The first gap of a non-separable three-dimensional optical lattice, without searching the zone

An atom in the infinite continuum has H = −(∂x² + 1.5∂y² + 1.5∂z²) + V, of period 2π in each coordinate, with

V = −2 C₁ − 2 C₂ − 2.5 C₃ + C₄ − 0.8 C₅ + 0.5 C₆
C₁ = cos x
C₂ = cos y
C₃ = cos z
C₄ = cos x cos y
C₅ = cos x cos z
C₆ = cos 2z

All quantities are dimensionless, and Eₙ(k) is the nth Bloch level. Bound Δ = min E₂(k) − max E₁(k).

Bounds are rounded outwards (lower ones down, upper ones up). Percentages and bounds on Δ come from the printed numbers.

First compare with separable potentials. For factors in [−1, 1], a product falls short of 1 by at most the sum of their shortfalls, and is at most the mean of their squares. Both bounds are exact at the origin:

−1 + cos x + cos y ≤ C₄ ≤ 1/2 + (1/4) cos 2x + (1/4) cos 2y
−1 + cos x + cos z ≤ C₅ ≤ 1/2 + (1/4) cos 2x + (1/4) cos 2z
V ≥ V₋ = −1.4 − cos x − 0.2 cos 2x − cos y − 2.5 cos z + 0.3 cos 2z
V ≤ V₊ = 1.3 − 2.8 cos x + 0.25 cos 2x − 2 cos y + 0.25 cos 2y − 3.3 cos z + 0.5 cos 2z

Their bands are sums of one-dimensional bands, whose edges are periodic or antiperiodic levels. Leaving out the constants:

axis | V₋: band 1 starts above | V₋: band 2 starts above | V₊: band 1 ends below
x | −0.420 | 0.641 | −1.589
y | −0.287 | 0.777 | −0.808
z | −1.162 | 0.821 | −1.667

So E₁ ≤ 1.3 − 1.589 − 0.808 − 1.667 = −2.764 and, exciting along x, E₂ ≥ −1.4 + 0.641 − 0.287 − 1.162 = −2.208. That proves Δ ≥ 0.556.

Next put walls at x, y, z = ±π. Every Bloch state is allowed by free (Neumann) walls, and every state within hard (Dirichlet) walls obeys any Bloch condition. So at all k, E₂ is at least the second free level N₂, and E₁ at most the first hard level D₁. The box's states separate by parity. Term by term V ≥ −(2×1 + 2×1 + 2.5×1 + 1×1 + 0.8×1 + 0.5×1) = −8.8, and subdividing the cell proves V ≥ v = −5.81.

The factor cosⁿ(x/2) vanishes on the walls, and has ⟨−∂x²⟩ = n²/(8n − 4) and ⟨cos hx⟩ = n!²/[(n − h)!(n + h)!]. The product with n = 3, 2 and 3 has kinetic energy 9/20 + 1/2 + 27/40, and ⟨C₁⟩ = 3/4, ⟨C₂⟩ = 2/3, ⟨C₃⟩ = 3/4, ⟨C₄⟩ = 1/2, ⟨C₅⟩ = 9/16 and ⟨C₆⟩ = 3/10. So D₁ ≤ −2.883, which with the bound from V₋ gives Δ ≥ 0.675.

N₂ is the least of the second all-even free level and the other parities' lowest ones.

In large bases of sines and cosines, Ritz's method and a Schur complement, with V ≥ −5.81 on the omitted functions, give:

walls | first function | its energy | lowest level | second level
free | 1 | 0 | [−3.029, −3.028] | [−0.825, −0.824]
free | sin(z/2) | 1.625 | [−0.854, −0.853] | –
free | sin(y/2) | 1.375 | [−1.77850, −1.77849] | –
free | sin(x/2) | 1.25 | [−1.423, −1.422] | –
free | sin(y/2) sin(z/2) | 3 | [0.419, 0.420] | –
free | sin(x/2) sin(z/2) | 2.675 | [0.459, 0.460] | –
free | sin(x/2) sin(y/2) | 2.875 | [0.237, 0.238] | –
free | sin(x/2) sin(y/2) sin(z/2) | 4.3 | [2.209, 2.210] | –
hard | cos(x/2) cos(y/2) cos(z/2) | −2.2 | [−2.94632, −2.94631] | –

So N₂ ≥ −1.77850, from the sin(y/2) level, D₁ ≤ −2.94631, and Δ ≥ 1.16781. Conversely, E₂ ≤ −1.77849 at k = (0, 1/2, 0) and E₁ ≥ −2.94632 at (1/2, 1/2, 1/2), so Δ ≤ 1.16783. Reflected in the walls, a box's states are Bloch states, and here the walls lose nothing within the precision. Smaller bases, with at least one function for each level, fall short of that upper bound on Δ as follows.

kinetic energy up to | free functions | N₂ ≥ | D₁ ≤ | Δ ≥ | relative shortfall | time
1 | 9 | −5.26 | −2.19 | −3.07 | 363% | 35 ms
2.5 | 23 | −4.41 | −2.19 | −2.22 | 290% | 0.1 s
5 | 53 | −2.33 | −2.86 | 0.53 | 55% | 38 ms
10 | 134 | −1.788 | −2.945 | 1.157 | 0.93% | 38 ms
20 | 334 | −1.77851 | −2.94630 | 1.16779 | 0.0034% | 59 ms

Moving one pair of walls to 0 and 2π gives N₂ ≥ −3.023 and D₁ ≤ −1.372 for x; N₂ ≥ −2.963 and D₁ ≤ −1.767 for y; N₂ ≥ −3.019 and D₁ ≤ −0.776 for z. Each of these fails to separate the bands.